Freezing one spin at a time: a lower bound for a seven-site cluster with eight bonds in the Hubbard model

The seven sites have one orbital each, and the eight bonds are 1–2–3–4–5–6, 1–6, 1–7 and 4–7. The Hamiltonian is H = −t Σ hᵢⱼ + Σ εᵢnᵢ + U Σ nᵢ↑nᵢ↓, where hᵢⱼ = Σσ (c†ᵢσ cⱼσ + h.c.) hops along a bond. Here t = 1 and U = 6, so energies are in units of t. The site energy εᵢ is −1 on sites 2, 3, 5 and 6, and 0 elsewhere.

We bound E₀, the lowest energy of this finite lattice model with four electrons, from below using only 7×7 matrices.

Bounds are rounded outwards (lower ones down, upper ones up), unless marked “about”. Gaps and percentages come from the printed numbers.

The one-electron levels are −2.903, −2, −1.414, −0.806, 0, 1.414 and 1.709, so four free electrons close a shell below a gap of 0.586. Minimizing the one-body part and the interaction separately gives about −9.81. From above, the best determinant found, which breaks spin symmetry with |n↑ − n↓| up to 0.69, gives −7.183 and a Lanczos vector of spin 0 over 441 determinants gives E₀ ≤ −7.874, a correlation energy of 0.691.

Every multiplet has a state with two electrons of each spin. Write H = H↑ + H↓, where H↑ has the up spins' one-body terms and half of the interaction. The down electrons don't move in H↑ (a Falicov–Kimball model), so its minimum is found by freezing them on two sites, raising those by 3, and filling the lowest two levels. H↓ has the same minimum. There are 21 patterns, in 8 symmetry classes, and all were bounded in interval arithmetic in <0.01 s. A bond is cut if just one of its ends holds a frozen electron.

frozen on | equivalent patterns | bonds cut | moving electrons there | energy ≥
{1, 7} | 2 | 3 | 0.04 | −4.6408
{1, 4} | 1 | 6 | 0.08 | −4.4337
{2, 7} | 4 | 4 | 0.06 | −4.3209
{1, 2} | 4 | 3 | 0.07 | −4.2711
{2, 5} | 2 | 4 | 0.10 | −4.0350
{1, 3} | 4 | 5 | 0.15 | −4.0122
{2, 3} | 2 | 2 | 0.05 | −3.7567
{3, 5} | 2 | 4 | 0.14 | −3.7495

With {1, 7} frozen, the filled levels are −2.641 and −2, and the next is −1.018. Before rounding, the filled levels add up to the table's first energy, so E₀ ≥ 2×(−4.6408) = −9.2816. That closes 27% of the distance from −9.81 to the upper bound and leaves 204% of the correlation energy.

Nothing yet makes the frozen and the moving electrons share one density, as the two spins do at Sᶻ = 0 in any multiplet. Adding Σ wᵢ(nᵢ↑ − nᵢ↓) to H↑ and subtracting it from H↓ leaves H unchanged, and keeps the halves mirror images. A moving electron now pays wᵢ and a frozen one −wᵢ. The table gives mean densities per spin and site for the pattern above, each rounded on its own, and tuned values of w, with w₁ = 0.

equivalent sites | frozen | moving | trial state | w
1, 4 | 1/2 | 0.10 | 0.19 | 0
2, 3, 5, 6 | 0 | 0.45 | 0.37 | 0.17
7 | 1 | 0.01 | 0.13 | −0.15

lowest patterns now | bonds cut | filled levels' sum ≥ | Σw over the pattern | energy ≥
{1, 2} | 3 | −4.0192 | 0.17 | −4.1892
{1, 7} | 3 | −4.3389 | −0.15 | −4.1889
{2, 5} | 4 | −3.8465 | 0.34 | −4.1865
{1, 4} | 6 | −4.1194 | 0 | −4.1194
{2, 7} | 4 | −4.0601 | 0.02 | −4.0801
{2, 3} | 2 | −3.6471 | 0.34 | −3.9871

So E₀ ≥ 2×(−4.1892) = −8.3784, and the gap shrinks by 64%, to 73% of the correlation energy. For other U and electron numbers N the same steps give:

U | N | a lowest pattern at w = 0 | bonds cut | E₀ ≥ | with tuned w | E₀ ≤ (determinant)
−4 | 4 | {2, 5} | 4 | −14.883 | −14.604 | −13.866
0.5 | 4 | {1, 7} | 3 | −9.716 | −9.481 | −9.443
2 | 4 | {1, 7} | 3 | −9.521 | −8.915 | −8.455
4 | 4 | {1, 7} | 3 | −9.371 | −8.566 | −7.666
8 | 4 | {1, 7} | 3 | −9.224 | −8.268 | −7.123
16 | 4 | {1, 7} | 3 | −9.113 | −8.057 | −7.123
6 | 2 | {7} | 2 | −5.622 | −5.457 | −5.129
6 | 6 | {1, 4, 7} | 4 | −9.919 | −8.727 | −7.297
6 | 8 | {1, 2, 4, 7} | 4 | −5.065 | −3.938 | −2.172
6 | 10 | {1, 2, 3, 4, 7} | 2 | 4.457 | 5.969 | 7.071